Lowest level of a polyomino of 18 squares with free, attractive and repulsive walls

· · · A · · ·
· · B C · · ·
· D E F G H I
J K L M N O ·
· · · P Q R ·

In the union of these 18 unit squares, a particle has the energy ∫|∇ψ|² + ∮αψ², so that ∂ψ/∂n + αψ = 0 on the boundary. Here α = 1 along the top of D; α = −0.5 along the top of B and the top of GHI; and α = 0 (free, or Neumann) on every other wall. Bound the lowest eigenvalue λ, in the continuum, and decide its sign. How does λ respond to a change of one wall?

Bounds are rounded outwards (lower ones down, upper ones up). Gaps come from the printed numbers.

A constant ψ gives λ ≤ (1×1 − 0.5×4)/18 = −1/18. Along a straight run of squares, the energy per unit probability is at least the lowest level of an interval with the same length and end coefficients.

direction | runs | length | α at the ends | level ≥
along x | A | 1 | 0, 0 | 0
along x | BC | 2 | 0, 0 | 0
along x | DEFGHI, JKLMNO | 6 | 0, 0 | 0
along x | PQR | 3 | 0, 0 | 0
along y | ACFMP | 5 | 0, 0 | 0
along y | BEL, GNQ, HOR | 3 | −0.5, 0 | −0.293
along y | DK | 2 | 0, 1 | 0.289
along y | I | 1 | −0.5, 0 | −0.596
along y | J | 1 | 0, 0 | 0

No square's two runs are cheaper than I's, so slicing gives λ ≥ −0.596.

From above, try a piecewise bilinear ψ with these corner values:

 ·  ·  ·  3  3  ·  ·  ·
 ·  ·  4  3  3  ·  ·  ·
 ·  1  2  3  5 11 16 17
 1  1  2  3  5  7 10 13
 1  1  2  3  4  5  5  ·
 ·  ·  ·  3  4  4  4  ·

Summed over A to R, ∫|∇ψ|² = (0 + 10 + 16 + 6 + 6 + 24 + 136 + 250 + 178 + 0 + 6 + 6 + 16 + 28 + 96 + 6 + 4 + 6)/6 = 397/3 and ∫ψ² = (324 + 328 + 448 + 84 + 228 + 588 + 1828 + 4480 + 7144 + 36 + 84 + 228 + 514 + 1006 + 1686 + 444 + 652 + 732)/36 = 10417/18. The integral of ψ² is 536 where α = −0.5 and 7/3 where α = 1. So λ ≤ −2400/10417 ≤ −0.2303.

Hersch's method gives each shared edge its own number p, and adds p∫ψ² over that edge to the energy on one side and −p∫ψ² on the other, which changes nothing in total. Each square then separates into intervals with these Robin coefficients at their ends (α at walls), and λ is at least the lowest square's level. The table gives each interval's two coefficients and its ground state, with rounded constants and coordinates measured within the square, and adds up the exact levels, each rounded down.

square | x ends: ground state | y ends: ground state | level ≥
A | (0, 0): 1 | (−0.25, 0): cosh(0.522(1−y)) | −0.273
B | (0, 0.08): cos(0.279x) | (0.34, −0.5): cosh(0.590y + 0.66) | 0.077 − 0.349 = −0.272
C | (−0.08, 0): cosh(0.287(1−x)) | (−0.35, 0.25): cosh(0.440(1−y) + 0.64) | −0.083 − 0.194 = −0.277
D | (0, −0.77): cosh(1.01x) | (0, 1): cos(0.860y) | −1.015 + 0.740 = −0.275
E | (0.77, −0.35): sin(0.363x + 0.44) | (−0.02, −0.34): cosh(0.632y − 0.032) | 0.131 − 0.400 = −0.269
F | (0.35, −0.79): cosh(0.912x + 0.40) | (0.24, 0.35): cos(0.748y − 0.31) | −0.833 + 0.559 = −0.274
G | (0.79, −0.41): sin(0.223x + 0.28) | (0.38, −0.5): cosh(0.568y + 0.81) | 0.049 − 0.323 = −0.274
H | (0.41, −0.36): sinh(0.310x + 0.99) | (0.63, −0.5): sinh(0.421y + 0.81) | −0.097 − 0.178 = −0.275
I | (0.36, 0): cos(0.566(1−x)) | (0, −0.5): cosh(0.772y) | 0.320 − 0.596 = −0.276
J | (0, −0.25): cosh(0.522x) | (0, 0): 1 | −0.273
K | (0.25, −0.4): cosh(0.513x + 0.53) | (0, 0): 1 | −0.263
L | (0.4, −0.49): cosh(0.543x + 0.94) | (0, 0.02): cos(0.141y) | −0.295 + 0.019 = −0.276
M | (0.49, −0.36): sinh(0.211x + 0.46) | (0.04, −0.24): cosh(0.474y + 0.085) | −0.045 − 0.225 = −0.270
N | (0.36, −0.31): sinh(0.246x + 0.84) | (0.28, −0.38): cosh(0.462y + 0.70) | −0.061 − 0.214 = −0.275
O | (0.31, 0): cos(0.530(1−x)) | (0.36, −0.63): cosh(0.738y + 0.53) | 0.280 − 0.545 = −0.265
P | (0, −0.21): cosh(0.475x) | (0, −0.04): cosh(0.201y) | −0.226 − 0.041 = −0.267
Q | (0.21, −0.14): cos(0.199x − 0.81) | (0, −0.28): cosh(0.555y) | 0.039 − 0.309 = −0.270
R | (0.14, 0): cos(0.366(1−x)) | (0, −0.36): cosh(0.638y) | 0.133 − 0.408 = −0.275

Hence λ ≥ −0.277, set by C. Subdividing tightens this. Each row below uses the optimal p on its grid for the lower bound, and Rayleigh–Ritz with piecewise biquadratic functions for the upper one. The best trial state's kinetic energy is 0.260. Graded parts grow as 1:3:5:… from both ends.

parts per side | numbers p | functions | lower | upper | gap/kinetic energy | time
1 | 24 | 97 | −0.273 | −0.257 | 6.2% | 10 ms
2 equal | 120 | 337 | −0.2657 | −0.2592 | 2.5% | 20 ms
4 graded | 528 | 1249 | −0.2621 | −0.2602 | 0.73% | 60 ms
8 graded | 2208 | 4801 | −0.26087 | −0.26037 | 0.19% | 0.2 s
16 graded | 9024 | 18817 | −0.26054 | −0.26040 | 0.054% | 1.4 s

The attraction pulls λ below zero, which the constant trial state is the first to prove.

With a single wall changed, the same two methods give these enclosures of λ, for seven of the 16 walls.

wall | α | lower | upper
top of D | 1 → 0 | −0.2648 | −0.2645
top of GHI | −0.5 → 0 | −0.01740 | −0.01723
top of B | −0.5 → 0 | −0.2546 | −0.2543
left of J | 0 → ∞ | −0.2593 | −0.2589
top of J | 0 → ∞ | −0.2583 | −0.2579
bottom of PQR | 0 → ∞ | −0.2115 | −0.2111
left of B | 0 → ∞ | −0.2487 | −0.2482